The scattering length of the finite-range potential (1 − √r)²/r in the s wave, bounded by its Born series

In the continuum in three dimensions, H = −∇² + g v(r) (ħ = 1, mass ½), with v(r) = (1 − √r)²/r for r < 1 and v = 0 beyond. At zero energy and ℓ = 0 the radial function R approaches 1 − a/r. How tightly do N Born terms confine a at g = −6 and g = 60, and what changes with ℓ = 1?

Bounds are rounded outwards (lower ones down, upper ones up), as is the limit on the eigenvalues x, but coefficients in formulas go to the nearest. Percentages, except shares of μ, come from the printed numbers.

Expand R = Σ(−g)ⁿfₙ from the free solution f₀ = 1. Later orders are bounded and solve −fₙ₊₁″ − 2fₙ₊₁′/r = v fₙ with fₙ₊₁′(1) = −fₙ₊₁(1). Then a = m₀g − m₁g² + m₂g³ − …, with mₙ = fₙ₊₁(1).

v f₀ = 1/r − 2/√r + 1
f₁ = 1/6 − r/2 + 8r^(3/2)/15 − r²/6
m₀ = 1/30 ≈ 0.03333333
v f₁ = 1/(6r) − 1/(3√r) − 1/3 + 23√r/15 − 26r/15 + 13r^(3/2)/15 − r²/6
f₂ = 27/1400 − r/12 + 4r^(3/2)/45 + r²/18 − 92r^(5/2)/525 + 13r³/90 − 52r^(7/2)/945 + r⁴/120
m₁ = 11/3780 ≈ 0.002910053
v f₂ = 27/(1400r) − 27/(700√r) − 269/4200 + 23√r/90 − 37r/180 − 311r^(3/2)/1575 + 289r²/525 − 2453r^(5/2)/4725 + 1987r³/7560 − 271r^(7/2)/3780 + r⁴/120
f₃ = 26269/13097700 − 27r/2800 + 9r^(3/2)/875 + 269r²/25200 − 46r^(5/2)/1575 + 37r³/2160 + 1244r^(7/2)/99225 − 289r⁴/10500 + 892r^(9/2)/42525 − 1987r⁵/226800 + 271r^(11/2)/135135 − r⁶/5040
m₂ = 593/2106000 ≈ 0.0002815764
m₃ ≈ 0.00002781893, m₄ ≈ 2.762057×10⁻⁶, m₅ ≈ 2.745783×10⁻⁷, m₆ ≈ 2.730482×10⁻⁸

These are moments of a positive measure μ on the eigenvalues x of the Birman–Schwinger kernel K = √v (−∇²)⁻¹ √v, and a = ∫ g dμ/(1 + gx). Here Tr K = 1/6 ≈ 0.16667 and Tr K² = 17/1575 ≈ 0.010794, which exceeds each x², so 0 < x < 1/9.6. For g > −9.6, Jensen's inequality for dμ shows that (g/30)/(1 + 11g/126) is below a for repulsion and above it for attraction. For x dμ it gives a ≤ g/30 − (11g²/3780)/(1 + 4151g/42900). For (1 − 9.6x)dμ, whose mean is (m₁ − 9.6m₂)/(m₀ − 9.6m₁) = 1271/33150, it gives a ≥ (18785g/2199582)/(1 + 1271g/33150) + 0.0247931g/(1 + 5g/48). With m₀m₂ − m₁² = 8521/9287460000, m₀m₃ − m₁m₂ ≈ 1.0790×10⁻⁷ and m₁m₃ − m₂² ≈ 1.6693×10⁻⁹, the two-point Gauss rule sharpens the first formula to (g/30 + 0.00100996g²)/(1 + 0.117601g + 0.00181942g²). Decimals are shown rounded, while these formulas, the Born sums and the bounds use unrounded ones. The tables use such rules for N moments, fixing nodes at the ends of the range as needed (Radau, Lobatto), and gaps are relative to a as found by direct integration.

At g = −6 the sector has no bound state, since 6 < 9.6:
N | Born sum | lower | upper | gap
1 | −0.2000 | −0.534 | −0.200 | 73%
2 | −0.3048 | −0.480 | −0.420 | 13%
3 | −0.3656 | −0.4633 | −0.4497 | 3.0%
4 | −0.4016 | −0.4580 | −0.45469 | 0.73%
5 | −0.4231 | −0.45513 | −0.454867 | 0.058%
6 | −0.4359 | −0.454893 | −0.45487743 | 0.0034%
Direct integration (uncertified) gives −0.45487764, so the four-term sum misses by 12% and the Gauss rule by 0.041%.

At g = 60 the series diverges, its radius being below m₀/m₁ ≈ 11.45:
N | Born sum | lower | upper | gap
1 | 2.000 | 0.275 | 2.00 | 440%
2 | −8.476 | 0.320 | 0.556 | 60%
3 | 52.34 | 0.360 | 0.461 | 26%
4 | −308.2 | 0.3858 | 0.432 | 12%
5 | 1840 | 0.3873 | 0.3950 | 2.0%
6 | −10970 | 0.39208 | 0.3944 | 0.59%
7 | 65460 | 0.39213 | 0.392407 | 0.071%
Direct integration (uncertified) gives 0.392348, so the upper bound has 86% of the slack at N = 4. The hard sphere's a ≤ 1 beats the upper bound up to N = 1.

With ℓ = 1, R approaches r − a/r², R/r = Σ(−g)ⁿfₙ, f₀ = 1 and −fₙ₊₁″ − 4fₙ₊₁′/r = v fₙ with fₙ₊₁′(1) = −3fₙ₊₁(1):
v f₀ = 1/r − 2/√r + 1
f₁ = 1/18 − r/4 + 8r^(3/2)/27 − r²/10
m₀ = 1/540 ≈ 0.001851852
v f₁ = 1/(18r) − 1/(9√r) − 7/36 + 43√r/54 − 509r/540 + 67r^(3/2)/135 − r²/10
f₂ = 61/34020 − r/72 + 4r^(3/2)/243 + 7r²/360 − 86r^(5/2)/1485 + 509r³/9720 − 268r^(7/2)/12285 + r⁴/280
m₁ = 19/972972 ≈ 0.00001952780
v f₂ = 61/(34020r) − 61/(17010√r) − 823/68040 + 43√r/972 − 133r/4860 − 859r^(3/2)/10692 + 10031r²/53460 − 897373r^(5/2)/4864860 + 8807r³/88452 − 1423r^(7/2)/49140 + r⁴/280
f₃ = 23623/525404880 − 61r/136080 + 122r^(3/2)/229635 + 823r²/680400 − 43r^(5/2)/13365 + 133r³/87480 + 859r^(7/2)/243243 − 1433r⁴/213840 + 897373r^(9/2)/164189025 − 8807r⁵/3538080 + 1423r^(11/2)/2297295 − r⁶/15120
m₂ = 2003/6870679200 ≈ 2.915287×10⁻⁷
m₃ ≈ 4.914392×10⁻⁹
Now Tr K = 1/18 ≈ 0.055556 and Tr K² = 17/34020 ≈ 0.00049971, so 0 < x < 1/44. For g > −44, 0.00141202g/(1 + 0.00675029g) + 0.000439836g/(1 + g/44) ≤ a ≤ g/540 − (19g²/972972)/(1 + 26039g/1744200). At g = −6 that is −0.0118855 ≤ a ≤ −0.01188327, around the integrated −0.011884212, a gap of 0.019% instead of 3.0%. The Gauss rule (g/540 + 0.0000202794g²)/(1 + 0.0214959g + 0.0000692491g²) gives a ≤ −0.011884193. Numerically, the largest x is 1/53.92 instead of 1/10.05, and its share of μ 38% instead of 85%.